Barta's bound for the XY model on a 15-site fragment of the face-centred cubic lattice

For 15 spins 1/2, H = Σ (−SᵢˣSⱼˣ − SᵢʸSⱼʸ) over 30 bonds: the path 5–6–…–11, 1–2, 1–5, 1–6, 2–3, 2–5, 2–6, 3–6, 3–7, 3–8, 4–8, 4–9, 4–10, 6–12, 7–12, 8–12, 8–13, 9–13, 10–13, 10–14, 10–15, 11–14, 11–15, 13–14, 14–15. Bound the lowest energy E with total Sᶻ = 1/2, and the step from E to the lowest energy with Sᶻ = 3/2.

Bounds are rounded outwards (lower ones down, upper ones up) unless marked “about”, and the stars' minima are rounded down. Errors and the step's range come from the printed bounds.

Every exchange element is −1/2, though the graph has odd loops, so E ≥ min Hψ/ψ for any ψ > 0 on the 6435 configurations with 7 spins down. If a counts antiparallel bonds, ψ = 1 has Hψ/ψ = −0.5a. As a is at most 22 and averages 30×2×7×8/(15×14) = 16, −11 ≤ E ≤ −8.000.

Take ψ = tᵃ with t = 1.11. Exchanging an antiparallel bond's spins adds −½t^(the change in a) to the diagonal energy. The worst configuration at each a:
a | configurations | down spins of the worst | Hψ/ψ
22 | 1 | {2,6…10,14} | −½(10t⁻¹ + 2t⁻² + 4t⁻³ + 6t⁻⁴) ≥ −8.755
21 | 30 | {1,2,7,8,9,10,14} | −½(t + 3 + 8t⁻¹ + 4t⁻² + 2t⁻³ + 3t⁻⁴) ≥ −9.002
20 | 215 | {1,2,7,8,9,11,14} | −½(2t + 6 + 6t⁻¹ + 6t⁻²) ≥ −9.248
19 | 590 | {2,6,7,9,10,11,13} | −½(2t² + 3t + 4 + 7t⁻¹ + 3t⁻²) ≥ −9.268
18 | 966 | {2,6,9…13} | −½(2t² + 5t + 6 + 5t⁻¹) ≥ −9.260
17 | 1210 | {1,2,8,9,11,12,13} | −½(5t² + 5t + 4 + 3t⁻¹) ≥ −9.207
16 | 1124 | {1,2,3,8,9,11,13} | −½(t³ + 7t² + 4t + 2 + 2t⁻¹) ≥ −9.118
15 | 840 | {1,2,3,8,9,13,14} | −½(t⁴ + t³ + 5t² + 6t + 2) ≥ −8.854
14 | 525 | {2,3,7,8,9,13,14} | −½(2t⁴ + 2t³ + 2t² + 6t + 2) ≥ −8.448
13 | 354 | {2,3,4,8,9,13,14} | −½(t⁵ + 2t⁴ + 4t² + 5t + t⁻²) ≥ −8.006
12 | 261 | {1,2,3,4,8,9,13} | −½(t⁵ + 3t⁴ + t³ + 4t² + 2t + 1) ≥ −7.878
11 | 156 | {1,2,4,5,8,9,13} | −½(3t⁴ + 4t³ + 4t²) ≥ −7.477
10 | 70 | {1,2,3,5,6,13,14} | −½(t⁵ + 2t⁴ + 5t² + 2t) ≥ −6.551
9 | 46 | {3,4,7,8,9,10,13} | −½(t⁵ + 4t⁴ + 2t³ + t² + t) ≥ −6.418
8 | 27 | {3,4,6,7,8,9,12} | −½(t⁶ + t⁵ + 2t⁴ + 2t³ + 2t²) ≥ −5.896
7 | 12 | {1,2,3,5,6,7,11} | −½(t⁶ + t⁵ + t⁴ + t³ + 2t + 1) ≥ −4.831
6 | 6 | {1,2,3,6,7,8,12} | −½(2t⁴ + 2t³ + t + 1) ≥ −3.941
3 | 2 | {1,2,3,5,6,7,12} | −½(2t⁴ + t³) ≥ −2.202
So E ≥ −9.268. Raising t worsens the row a = 18, and lowering it a = 19. Numerically, those values of a hold 25% and 22% of the true state's weight.

For comparison, a star of d bonds with Sᶻ = m has its lowest level at −Δ/4 − ½√((d+1)²/4 + (Δ² − 1)m²) if |m| ≤ (d − 1)/2, where Δ = 0 is the zz coupling. Its polarized states, at Δd/4, lie higher. H is half the sum of the stars of 3, 4 and 6 bonds around every site, with the minima −4/4, −½√(2.5² − 1×0.5²) and −½√(3.5² − 1×0.5²), so E ≥ ½(−6×1 − 6×1.225 − 3×1.733) = −9.2745.

The eigenvector certifies −8.59481 ≤ E ≤ −8.59480. Barta's and Rayleigh's bounds, each optimized, with parameters counted after symmetry and errors relative to that upper end:
  tᵃ (1 parameter): −9.265 (7.8%) and −8.437 (1.8%)
  a factor per bond and site (19 parameters, 0.2 s): −8.942 (4.0%) and −8.512 (0.96%)
  + pairs at distance 2 (33 parameters, 0.8 s): −8.682 (1.0%) and −8.59387 (0.011%)
  + all pairs (42 parameters, 0.5 s): −8.661 (0.77%) and −8.59404 (0.0088%)
Rayleigh's best t is about 1.183, and at its unrounded value Barta's bound is about −9.9.

With 6 spins down, such functions give [−8.366, −8.2968]. So by them alone the step lies between −8.366 + 8.59404 = 0.22804 and −8.2968 + 8.661 = 0.3642. That sector's eigenvector certifies [−8.29749, −8.29748], and the two eigenvectors narrow the difference to [0.29731, 0.29733].